Choosing operators to bound an observable: the out-of-plane π electrons of cyanic acid with its C–N bond stretched to 2.85 Å

Cyanic acid (CHNO, SMILES OC#N), with its C–N bond stretched from 1.14 to 2.85 Å. Bond lengths in Å: O–C 1.28. We keep 4 electrons in 3 atom-centred combinations of RHF/def2-SVP orbitals, and freeze the other 18. They are 1 = p(O), 2 = p(C), 3 = p(N).

Let a_p and b_p remove an up and a down electron from orbital p, and E_pq = a_p†a_q + b_p†b_q. Then H = Σ h_pq E_pq + ½ Σ (pq|rs) (E_pq E_rs − δ_qr E_ps) is defined by these rounded integrals, with h_pq = h_qp and (pq|rs) = (qp|rs) = (rs|pq). Any others are set to zero. That can drop small repulsion integrals, apart from their mean field, which we add to h. With that and the rounding, this H is only a model of the active space. Energies are in millihartree.
h11 = −1637, h22 = −1085, h33 = −1278, h12 = −137, h13 = 1, h23 = −4
(11|11) = 810, (11|22) = 360, (11|33) = 127, (22|22) = 632, (22|33) = 180, (33|33) = 671
(12|12) = 5
(11|12) = −12, (11|23) = −2, (22|12) = −3, (22|23) = −5, (33|12) = −3, (33|13) = 2, (33|23) = −2

E₀ is the lowest energy of this finite-basis H for 4 electrons with total spin 0. ⟨H⟩ is linear in the moments γ_pq = ⟨E_pq⟩ and Γ(pq|rs) = ⟨E_pq E_rs⟩ − δ_qr γ_ps, the spin-free one- and two-electron reduced density matrices (RDMs). As H is real, we can take the state to be real, with γ_pq = γ_qp and Γ(pq|rs) = Γ(rs|pq) = Γ(qp|sr). Minimizing ⟨H⟩ over all values of the moments that meet a chosen set of necessary conditions is a semidefinite program, and gives a lower bound (the variational 2-RDM method, or bootstrap).

Our operators are the excitations E_pq, the triplet excitations M_pq = √6 b_p†a_q, the singlet pairs S_pq = b_q a_p + b_p a_q, the triplet pairs T_pq = √6 a_q a_p, the hole pairs S† and T†, and c_p = √2 a_p and c†. The square roots only clear fractions. Averaging a state over all directions of its spin leaves γ and Γ unchanged, so we always do so, for trial states too. Then γ and Γ determine the averages of our operators' products. Normal ordering gives
⟨M_pq†M_rs⟩ = 3δ_pr γ_qs − Γ(qp|rs) − 2Γ(qs|rp)
⟨S_pq†S_rs⟩ = Γ(pr|qs) + Γ(ps|qr)
For holes, add 2δ_pq w_rs + 2δ_rs w_pq − δ_ps w_rq − δ_rq w_ps to each Γ(pq|rs), where w = δ − γ.

The N-representability conditions that we impose are:
- Sum rules, two for the number of electrons and one for the total spin: Σ γ_pp = 4, Σ_r Γ(pq|rr) = 3γ_pq and Σ_r Γ(pr|rq) = 0.
- Box bounds: 0 ≤ γ_pp ≤ 2, 0 ≤ Γ(pp|qq) ≤ 4, and any other γ is within ±1 and Γ within ±2.
- ⟨A†A⟩ ≥ 0 for each single operator A above.
- The square O†O has ⟨O†O⟩ ≥ 0 for every real combination O of the operators in a chosen basis, so that their moment matrix ⟨A†B⟩ is positive semidefinite. It has a block for each type of operator, and the constant 1 counts as type E. Complete blocks give the P (S, T), Q (S†, T†) and G (E, M) conditions. With only two holes, Q alone would already be exact.

This H is small enough to diagonalize, so we do that first. To make a trial state, we take the main kets of the exact lowest state, and optimize and round their amplitudes. This trial state, which we don't normalize, gives an upper bound. In its kets, pq creates the singlet pair a_p†b_q† + a_q†b_p†, and pp creates a_p†b_p†.
ψ = 200|11 33⟩ + 95|12 33⟩ + 21|22 33⟩ + 9|11 23⟩ − 4|13 22⟩
Its energy is U ≈ −3988.169, and its correlation energy, counted from the determinant of its most occupied natural orbitals, is 8.5. The orbitals hold 1.68, 0.33 and 2.00 electrons, each rounded separately. By the gap we mean U minus the lower bound, and by a gain or loss a rise or fall of the lower bound. We also solve with complete blocks beforehand, and use that bound and E₀ to judge our progress and decide when to stop.

We want to bound X = γ22 in the lowest state with this number and spin. It is the number of electrons in orbital 2, and is 0.3265 in ψ. That lowest state has ⟨H⟩ ≤ U, so we add that to the conditions, and find the least and the greatest X that they allow. We start from 9 operators, and add 4 by a greedy search for the energy's bound. That gives this basis:
Complete blocks: S, T
Block M: M11, M12
Block S†: S13†, S33†

We first find the interval that complete blocks allow, so that we can stop if ours gets nearly as narrow. At each step we look for single operators or groups of up to three that would rule out the solution at either end, and shortlist them by cheap estimates that use ψ. We try each candidate by solving for both ends again, and keep the one that narrows the interval most per operator. Those that we show or work through are picked afterwards: the winner, the best for each end and for the energy, and a sample that favours the better ones. We give each with the lowest eigenvalue that its block would have at each end's solution, and with what it would gain for the energy's own lower bound. The ends are rounded outwards, and their rises and falls follow from the rounded ends. Choices are made before rounding, and ties or very near ties are broken arbitrarily. Gains, losses and computed bounds follow from the rounded gaps, so a very small gain or loss shows as zero. Moments, matrix entries, weights and other diagnostics are each rounded from unrounded values, so they can disagree in the last digits, or show as zero when small. Numbers are computed in floating point unless they are called proved. Proved bounds are also rounded outwards, and the proof rounds U up. By the minimizer we mean the optimal moments, taken near their analytic centre if they aren't unique.

Step 1. Now 0.258 ≤ X ≤ 0.478, and the gap is 4.34. We try 18 candidates, and show 5.
The solution with the greatest X has Γ(11|22) = 0.52 (0.31 in ψ) and γ23 = 0.24 (0.07 in ψ; coefficient −8 in ⟨H⟩, counting every term with this moment). For A = M12, B = M11 and C = M13,
⟨A†A⟩ = 3γ22 − 2Γ(11|22) − Γ(12|21) = 0.06
⟨A†B⟩ = 3γ12 − 3Γ(11|12) = 0.28, ⟨B†B⟩ = 3γ11 − 3Γ(11|11) = 1.25
⟨A†C⟩ = 3γ23 − 2Γ(11|23) − Γ(12|31) = 0.16, ⟨B†C⟩ = 3γ13 − 3Γ(11|13) = −0.58, ⟨C†C⟩ = 3γ33 − 2Γ(11|33) − Γ(13|31) = 1.19
So O = A − 0.3B − 0.3C has ⟨O†O⟩ = −0.089, against 0.070 in ψ.
add | eigenvalue at the least X | at the greatest | rise of the least X | fall of the greatest | gain for the energy
M13 | −0.042 | −0.075 | 0.015 | 0.040 | 1.85
M22 | −0.041 | −0.027 | 0.005 | 0.003 | 0.38
M31 | −0.23 | −0.69 | 0.000 | 0.003 | 0.03
S11† | −1.9 | −3.0 | 0.001 | 0.009 | 0.28
S23† | −0.082 | −0.052 | 0.003 | 0.002 | 0.24
We keep M13, which moves an electron from p(N) to p(O) and flips its spin.

Step 2. Now 0.273 ≤ X ≤ 0.438, and the gap is 2.486. We try 17 candidates, and show 4.
The solution with the greatest X has Γ(11|23) = 0.27 (0.14 in ψ; coefficient −4 in ⟨H⟩) and Γ(12|32) = 0.16 (0.03 in ψ; coefficient 0 in ⟨H⟩). For A = M13, B = M12 and C = M23,
⟨A†A⟩ = 3γ33 − 2Γ(11|33) − Γ(13|31) = 1.10
⟨A†B⟩ = 3γ23 − 2Γ(11|23) − Γ(12|31) = −0.02, ⟨B†B⟩ = 3γ22 − 2Γ(11|22) − Γ(12|21) = 0.07
⟨A†C⟩ = −2Γ(12|33) − Γ(13|32) = −2.36, ⟨B†C⟩ = −3Γ(12|32) = −0.49, ⟨C†C⟩ = 3γ33 − 2Γ(22|33) − Γ(23|32) = 4.61
So O = A + 0.9B + 0.6C has ⟨O†O⟩ = −0.58, against 0.22 in ψ.
add | at the least | at the greatest | rise | fall | energy
E13, E32 | −0.46 | −0.17 | 0.000 | 0.000 | 0.020
M22 | −0.00050 | −0.00088 | 0.000 | 0.000 | 0.001
M23 | −0.13 | −0.27 | 0.006 | 0.019 | 0.590
M23, M31, M32 | −5.0 | −2.7 | 0.015 | 0.033 | 1.161
We keep M23, which moves an electron from p(N) to p(C) and flips its spin.

Step 3. Now 0.2795 ≤ X ≤ 0.4181, and the gap is 1.896. We try 16 candidates, and show 6.
The solution with the greatest X has Γ(11|22) = 0.430 (0.31 in ψ), Γ(12|22) = 0.132 (0.07 in ψ; coefficient −6 in ⟨H⟩), γ22 = 0.418, Γ(12|21) = 0.319 and Γ(22|22) = 0.05. For O = M12 + 0.3 M22,
⟨O†O⟩ = [3γ22 − 2Γ(11|22) − Γ(12|21)] + 0.09[3γ22 − 3Γ(22|22)] − 1.8Γ(12|22) = 0.075 + 0.099 − 0.238 = −0.064, against 0.0059 in ψ.
add | at the least | at the greatest | rise | fall | energy
E13, E23, E31 | −0.43 | −0.16 | 0.0000 | 0.0004 | 0.000
E13, E31 | −0.28 | −0.0034 | 0.0000 | 0.0000 | 0.000
M22 | −0.033 | −0.080 | 0.0040 | 0.0193 | 0.470
M32 | −0.47 | −0.27 | 0.0015 | 0.0040 | 0.132
S12† | −0.17 | −0.045 | 0.0000 | 0.0000 | 0.000
S22† | −0.000092 | −0.000012 | 0.0000 | 0.0000 | 0.000
We keep M22, which flips the spin in p(C).

Step 4. Now 0.2835 ≤ X ≤ 0.3988, and the gap is 1.426. We try 12 candidates, and show 7.
The solution with the least X has Γ(13|23) = −0.25 (0.00 in ψ; coefficient 0 in ⟨H⟩), γ11 = 1.73, γ22 = 0.28, γ33 = 1.99, Γ(11|22) = 0.28, Γ(12|21) = 0.26 and Γ(33|33) = 1.98. For O = S33† + 0.6 S12†,
⟨O†O⟩ = [4 − 4γ33 + 2Γ(33|33)] + 0.36[2 − γ11 − γ22 + Γ(11|22) + Γ(12|21)] + 2.4Γ(13|23) = 0.00 + 0.19 − 0.60 = −0.41, against 0.22 in ψ.
add | at the least | at the greatest | rise | fall | energy
E11, E32 | −0.0012 | 0.0030 | 0.0000 | 0.0000 | 0.000
E13, E23, E31 | −0.63 | −0.34 | 0.0000 | 0.0000 | 0.000
E13, E31 | −0.46 | −0.16 | 0.0000 | 0.0000 | 0.000
E13, E32 | −0.14 | −0.053 | 0.0000 | 0.0000 | 0.000
M21 | −0.018 | −0.034 | 0.0212 | 0.0477 | 1.173
S11† | −1.2 | −0.66 | 0.0010 | 0.0029 | 0.095
S12† | −0.31 | −0.15 | 0.0000 | 0.0000 | 0.000
We keep M21, which moves an electron from p(O) to p(C) and flips its spin.

Step 5. Now 0.3047 ≤ X ≤ 0.3511, and the gap is 0.253. We try 11 candidates, and show 7.
The solution with the greatest X has Γ(13|23) = −0.52 (0.00 in ψ; coefficient 0 in ⟨H⟩), γ22 = 0.35, γ33 = 1.99, Γ(11|33) = 3.30, Γ(13|31) = −1.65, Γ(22|33) = 0.69 and Γ(23|32) = −0.34. For O = M32 − 0.7 M13,
⟨O†O⟩ = [3γ22 − 2Γ(22|33) − Γ(23|32)] + 0.49[3γ33 − 2Γ(11|33) − Γ(13|31)] + 4.2Γ(13|23) = 0.01 + 0.50 − 2.18 = −1.67, against 0.48 in ψ.
add | at the least | at the greatest | rise | fall | energy
E13, E23, E31 | −1.1 | −1.1 | 0.0009 | 0.0017 | 0.026
E13, E31 | −0.90 | −0.86 | 0.0009 | 0.0015 | 0.024
E22, E31 | −0.019 | −0.027 | 0.0095 | 0.0119 | 0.181
M31 | −3.4 | −3.5 | 0.0137 | 0.0193 | 0.232
M32 | −1.4 | −1.6 | 0.0148 | 0.0207 | 0.239
S12† | −0.70 | −0.75 | 0.0010 | 0.0018 | 0.028
S23† | −0.00028 | −0.00051 | 0.0002 | 0.0004 | 0.006
We keep M32, which moves an electron from p(C) to p(N) and flips its spin.

Step 6. Now 0.31956 ≤ X ≤ 0.33032, and the gap is 0.014. We try 9 candidates, and show 7.
The solution with the greatest X has Γ(13|33) = −0.0343 (−0.0320 in ψ; coefficient 4 in ⟨H⟩) and γ23 = 0.0772 (0.0743 in ψ; coefficient −8 in ⟨H⟩). For A = S33†, B = S13† and C = S23†,
⟨A†A⟩ = 4 − 4γ33 + 2Γ(33|33) = 0
⟨A†B⟩ = −2γ13 + 2Γ(13|33) = 0.00000, ⟨B†B⟩ = 2 − γ11 − γ33 + Γ(11|33) + Γ(13|31) = 0.0013
⟨A†C⟩ = −2γ23 + 2Γ(23|33) = −0.0015, ⟨B†C⟩ = −γ12 + Γ(12|33) + Γ(13|32) = −0.0025, ⟨C†C⟩ = 2 − γ22 − γ33 + Γ(22|33) + Γ(23|32) = 0.0061
So O = A + 0.6B + 0.4C has ⟨O†O⟩ = −0.0010, against 0.00010 in ψ.
add | at the least | at the greatest | rise | fall | energy
E13, E21, E31 | −0.000046 | −0.000048 | 0.00000 | 0.00000 | 0.000
M31 | −0.018 | −0.021 | 0.00160 | 0.00189 | 0.008
S11† | −0.010 | −0.012 | 0.00011 | 0.00012 | 0.001
S11†, S12† | −0.020 | −0.024 | 0.00166 | 0.00197 | 0.008
S11†, S22† | −0.021 | −0.024 | 0.00164 | 0.00195 | 0.008
S12† | −0.00050 | −0.00062 | 0.00161 | 0.00192 | 0.008
S23† | −0.00050 | −0.00062 | 0.00163 | 0.00194 | 0.008
We keep S23†, which puts a singlet pair into p(C) and p(N).

We have added 6 operators. We stop here, because little is left to gain in this way. A greedy search for the energy's bound, in which we allow larger groups, would have added the same ones.
basis | least X | greatest X | energy's gap
chosen for X | 0.3211 | 0.3284 | 0.006
complete | 0.3212 | 0.3283 | 0.006

For a proof, we bound H + fX from below with our basis, where 1/|f| is about the multiplier of the energy condition at each end. The certificates, rounded to rational numbers and verified in exact arithmetic, prove that in every state with this number and spin:
⟨H⟩ + 3.5X ≥ −3987.0452, so ⟨H⟩ ≤ −3988.1693 gives X ≥ 0.3211.
⟨H⟩ − 3.5X ≥ −3989.3187, so ⟨H⟩ ≤ −3988.1693 gives X ≤ 0.3284.
So we have proved 0.3211 ≤ X ≤ 0.3284 in the lowest state of this H with this number and spin. The exact state from our earlier diagonalization has X ≈ 0.3248.